A quantum dot of 13 unit cubes in two layers

Layer 1:
· A · ·
B C D ·
E F G H
· I J ·

Layer 2:
· · · ·
· · · ·
K L M ·
· · · ·

Layers are stacked along z, with x to the right and y up the page. Bound the lowest eigenvalue λ of the continuum −∇² in the union of A to M, with ψ = 0 on its surface. Where is the coarse lower bound's slack?

Bounds are rounded outwards (lower ones down, upper ones up). Gaps come from the printed bounds.

Enlarging the dot lowers λ, so the enclosing 4×4×2 box gives λ ≥ π²(1/16 + 1/16 + 1/4) ≥ 3.701. The ball of the same volume 13, with a radius just under 1.4587, lies lower too (Faber–Krahn), so λ ≥ π²/1.4587² ≥ 4.638. Along a wall-to-wall chord of length ℓ, the kinetic energy is at least π²/ℓ² per unit probability. Summed over the axis-parallel chords through a point, 1/ℓ² is 1/16 + 1/16 + 1/4 = 3/8 in F; 1/16 + 1/9 + 1/4 = 61/144 in G; 1/16 + 1/4 + 1/4 = 9/16 in E; 1/16 + 1/9 + 1 = 169/144 in C; 1/9 + 1/9 + 1 = 11/9 in D; 1/16 + 1/4 + 1 = 21/16 in I; and no less in A, B, H, J, K, L and M. So λ ≥ 3π²/8 ≥ 3.701.

A plane section, which costs at least its own lowest level (certified separately), can replace two of the chords. Each cube then pays for its section and for the chord normal to it.

normal | sections and their lower bounds | a cheapest cube | λ ≥
x | ACFIL 8.03; DGJM 8.10; BEK 9.58; H 19.73 | F: 8.03 + π²/16 | 8.64
y | EFGHKLM 3.49; BCD 10.96; IJ 12.33; A 19.73 | F: 3.49 + π²/16 | 4.10
z | ABCDEFGHIJ 2.45; KLM 10.96 | E: 2.45 + π²/4 | 4.91

The inscribed 3×2×1 box BCDEFG gives λ ≤ 49π²/36 ≤ 13.44. A better trial state mixes the normalized ground states of four boxes, each extended by zero: u₁ on BCDEFG (3×2×1, level 13.44), u₂ on CDFGIJ (2×3×1, level 13.44), u₃ on EFGKLM (3×1×2, level 13.44) and u₄ on EFGH (4×1×1, level 20.36). Where they overlap, (∫uᵢuⱼ, ∫∇uᵢ·∇uⱼ) is (0.656, 7.92) for u₁u₂; (0.360, 2.18) for u₁u₃; (0.535, 6.92) for u₁u₄ and u₃u₄; (0.348, 1.63) for u₂u₃; (0.608, 7.04) for u₂u₄. These are rounded to the safe side, and ψ = 5u₁ + 7u₂ + 10u₃ − 2u₄ has ∫ψ² ≥ 259.516 and ∫|∇ψ|² ≤ 2808.28, so λ ≤ 10.83.

Hersch's method gives each shared face its own number p, and adds p∫ψ² over that face to the energy on one side and −p∫ψ² on the other, which changes nothing in total. Each cube then separates into intervals with these Robin coefficients at their ends (∞ at walls), and λ is at least the lowest cube's level. The table gives each interval's two coefficients and its ground state, with rounded constants and coordinates measured within the cube, and adds up the exact levels, each rounded down.

cube | x ends: ground state | y | z | level ≥
A | (∞, ∞): sin(πx) | (−3.3, ∞): sinh(3.29(1−y)) | (∞, ∞): sin(πz) | 9.86 − 10.83 + 9.86 = 8.89
B | (∞, −0.8): sin(0.759x) | (−1.5, ∞): sinh(1.29(1−y)) | (∞, ∞): sin(πz) | 0.57 − 1.66 + 9.86 = 8.77
C | (0.8, 0.3): cos(0.981x − 0.68) | (−1.5, 3.3): sinh(1.43(1−y) + 0.47) | (∞, ∞): sin(πz) | 0.96 − 2.06 + 9.86 = 8.76
D | (−0.3, ∞): sin(1.35(1−x)) | (−1.8, ∞): sinh(1.68(1−y)) | (∞, ∞): sin(πz) | 1.82 − 2.82 + 9.86 = 8.86
E | (∞, −1.2): sinh(0.790x) | (∞, 1.5): sin(2.17y) | (∞, 1.4): sin(2.15z) | −0.63 + 4.72 + 4.61 = 8.70
F | (1.2, 0.3): cos(1.10x − 0.83) | (2.1, 1.5): cos(1.65y − 0.91) | (∞, 1.6): sin(2.20z) | 1.20 + 2.70 + 4.83 = 8.73
G | (−0.3, 3.3): sin(0.985(1−x) + 0.29) | (1.8, 1.8): cos(1.65y − 0.83) | (∞, 1.8): sin(2.25z) | 0.97 + 2.73 + 5.04 = 8.74
H | (−3.3, ∞): sinh(3.29(1−x)) | (∞, ∞): sin(πy) | (∞, ∞): sin(πz) | −10.83 + 9.86 + 9.86 = 8.89
I | (∞, 0.3): sin(1.74x) | (∞, −2.1): sinh(2.03y) | (∞, ∞): sin(πz) | 3.03 − 4.12 + 9.86 = 8.77
J | (−0.3, ∞): sin(1.35(1−x)) | (∞, −1.8): sinh(1.68y) | (∞, ∞): sin(πz) | 1.82 − 2.82 + 9.86 = 8.86
K | (∞, −0.9): sin(0.542x) | (∞, ∞): sin(πy) | (−1.4, ∞): sinh(1.14(1−z)) | 0.29 + 9.86 − 1.31 = 8.84
L | (0.9, 0.2): cos(0.959x − 0.75) | (∞, ∞): sin(πy) | (−1.6, ∞): sinh(1.43(1−z)) | 0.91 + 9.86 − 2.04 = 8.73
M | (−0.2, ∞): sin(1.43(1−x)) | (∞, ∞): sin(πy) | (−1.8, ∞): sinh(1.68(1−z)) | 2.05 + 9.86 − 2.82 = 9.09

Hence λ ≥ 8.70, set by E, which beats the planes' 8.64. Subdividing tightens this. Each row below uses the optimal p on its grid for the lower bound, and Rayleigh–Ritz with piecewise triquadratic functions for the upper one. Graded parts grow as 1:3:5 from both ends.

parts per side | numbers p | functions | lower | upper | gap/upper | time
1 | 17 | 35 | 8.78 | 9.86 | 11% | 20 ms
2 equal | 224 | 519 | 8.94 | 9.69 | 7.7% | 60 ms
4 equal | 2144 | 5327 | 9.23 | 9.60 | 3.9% | 0.7 s
4 graded | 2144 | 5327 | 9.33 | 9.58 | 2.6% | 0.6 s
6 graded | 7632 | 19415 | 9.43 | 9.56 | 1.4% | 5.3 s

With undivided cubes, the best p makes all 13 levels equal, and their Lagrange multipliers act as probabilities. On the best trial state the 13 inequalities have a total slack of 9.56 − 8.78 ≈ 0.78. The shares, uncertified, are:

cube | multiplier | trial probability | slack
F | 36.0% | 38.5% | 45.6%
G | 21.2% | 22.0% | 25.5%
L | 10.1% | 9.1% | 3.8%
C | 7.3% | 7.1% | 4.4%
E | 6.1% | 6.1% | 7.4%
M | 5.0% | 4.5% | 2.5%
I | 3.8% | 3.3% | 4.1%
D | 3.0% | 3.1% | 2.3%
J | 2.9% | 2.6% | 1.9%
K | 2.1% | 1.8% | 0.7%
B | 1.9% | 1.6% | 1.0%
H | 0.5% | 0.3% | 0.7%
A | 0.1% | <0.1% | 0.1%